A two-dimensional acceptor with heavy–light hole mixing

In effective atomic units H = ½p² + 0.1[(p_x² − p_y²)σ_x + 2p_xp_yσ_y] − ½σ_z − 1/r, with Pauli matrices σ for the two hole subbands. Enclose E, the lowest level with F_z = L_z + σ_z = 3, in the 2D continuum.

Bounds are rounded outwards (lower ones down, upper ones up). Gaps and percentages come from the printed numbers.

The bands' inverse masses are 0.8 and 1.2. At p = 0 the states σ_z = 1, −1 have energies −0.5 and 0.5, so the lowest edge is E₀ = −0.5. The kinetic energy is ½p·Gp for a 4×4 matrix G, whose symmetric choice has eigenvalues 0.6, 1 (×2) and 1.4. The momenta commute, so 0.2iε_abσ_z can be added to G_ab for free, which makes them 0.8 (×3) and 1.6.

The kinetic energy is at least 0.4p², and the sector's lowest Coulomb level has n = 5/2, so E ≥ −1/(2·0.8·2.5²) − 0.5 ≥ −0.60000. From above, the trial function r² e^(−λr) with n, m, spin = 5/2, 2, ↑ has ⟨H⟩ = 0.5λ² − 0.4λ − 0.5, and λ = 0.4 gives E ≤ −0.58.

To prove E ≥ ε, show that H − ε has no negative eigenvalue. For a share t of the kinetic energy, write H − ε = [t(p² + λ²)/2 − 1/r] + W. The bracket is diagonal in the Sturmians, which are Coulomb functions with the common exponent λ and ⟨1/r⟩ = 1. Its entries are tλn − 1, with n = radial nodes + |m| + ½, so only the first few are negative. W is a sum of squares ‖Xψ‖². Projecting each Xψ on a few Sturmians can only lower it, and leaves a finite matrix (Bazley–Fox).

Take t = 0.79, λ = 0.47 and ε = −0.58726, so that W = ½p·(G − 0.79)p + diag(0.0000045, 1.0000045). Drop the last term, which is positive. Let c₁ to c₈ be ψ's coefficients on (n, m, spin) = (5/2, 2, ↑), (7/2, 2, ↑), (9/2, 2, ↑), (9/2, 4, ↓), (11/2, 2, ↑), (11/2, 4, ↓), (13/2, 2, ↑), (13/2, 4, ↓). The bracket is nonnegative on all others, and on these it gives
  −0.07175c₁² + 0.29955c₂² + 0.67085c₃² + 0.67085c₄² + 1.04215c₅² + 1.04215c₆² + 1.41345c₇² + 1.41345c₈².
Projected on n ≤ 11/2, the term in p·(G − t)p adds
  0.1219(c₁ + 0.4157c₂ − 0.08197c₃ − 1.269c₄ − 0.1530c₅ − 0.5172c₆ − 0.07870c₇ − 0.2103c₈)²
  + 0.1376(c₂ + 0.4240c₃ + 0.07631c₄ − 0.3682c₅ − 1.244c₆ − 0.1893c₇ − 0.5059c₈)²
  + 0.1268(c₃ + (10√7/147)c₄ + 0.02311c₅ + 0.006352c₆ − 0.4466c₇ − 1.193c₈)²
  + 0.02017(c₄ + 0.2539c₆ − 0.03553c₈)²
  + 0.006967(c₅ + (10√3/63)c₆ + (√2/2)c₇ + (10√15/63)c₈)²
  + 0.01747(c₆ + (√5/5)c₈)²
  + 0.002350(c₇)²
  + 0.01365(c₈)².
The sum has the diagonal 0.0502, 0.458, 0.823, 0.892, 1.07, 1.31, 1.45, 1.65. Eliminating c₈ down to c₁ gives the pivots 1.65, 1.45, 1.30, 1.07, 0.888, 0.797, 0.420, 0.018. With no negative pivots, E ≥ −0.58726.

Now every square is projected on n ≤ N + 1. The upper bound is Rayleigh–Ritz's on n ≤ N, with its own λ, and both are checked in interval arithmetic.
N | functions | λ | t | lower | upper | gap/binding | seconds, given λ
5/2 | 1 | 0.5 | 0.68 | −0.5856 | −0.58000 | 0.070 | 0.09
7/2 | 2 | 0.55 | 0.53 | −0.58126 | −0.58000 | 0.016 | 0.08
9/2 | 4 | 0.6 | 0.44 | −0.58057 | −0.58032 | 0.0031 | 0.08
13/2 | 8 | 0.6 | 0.44 | −0.580450 | −0.5804233 | 3.3e-4 | 0.08
17/2 | 12 | 0.8 | 0.25 | −0.5804340 | −0.5804304 | 4.5e-5 | 0.09
23/2 | 18 | 0.8 | 0.25 | −0.58043179 | −0.58043141 | 4.7e-6 | 0.09
31/2 | 26 | 1 | 0.16 | −0.580431547 | −0.580431519 | 3.5e-7 | 0.08
The binding energy obeys 0.080431519 ≤ E₀ − E ≤ 0.080431547, and relative gaps use its lower end. The earlier lower bounds fall short of the best upper one by 24% (heaviest mass) and 8.5% (the worked projection).

The best Ritz function's moments (uncertified), with the first trial's in brackets, are ⟨1/r⟩ ≈ 0.162 (0.160), ⟨r⟩ ≈ 7.44 (7.50), ⟨p²⟩ ≈ 0.163 (0.160) and ⟨σ_z⟩ ≈ 0.999 (1.00). The weights of abs(m) = 2 and 4 are 0.99963 and 3.7e-4.

Other levels, bounded the same way:
sector | level | lower | upper | level − E ≥ | ≤
F_z = 1 | 1 | −2.55831 | −2.55816 | −1.97788 | −1.97772
F_z = 0 | 1 | −0.726528 | −0.726519 | −0.146097 | −0.146087
F_z = 2 | 1 | −0.725225 | −0.725211 | −0.144794 | −0.144779

Varying the coefficient of −σ_z:
coefficient of −σ_z | E₀ | binding at least | at most
0 | 0 | 0.084133 | 0.084135
0.25 | −0.25 | 0.080763 | 0.080764
0.5 | −0.5 | 0.080431 | 0.080432
1 | −1 | 0.080232 | 0.080233
2 | −2 | 0.080121 | 0.080122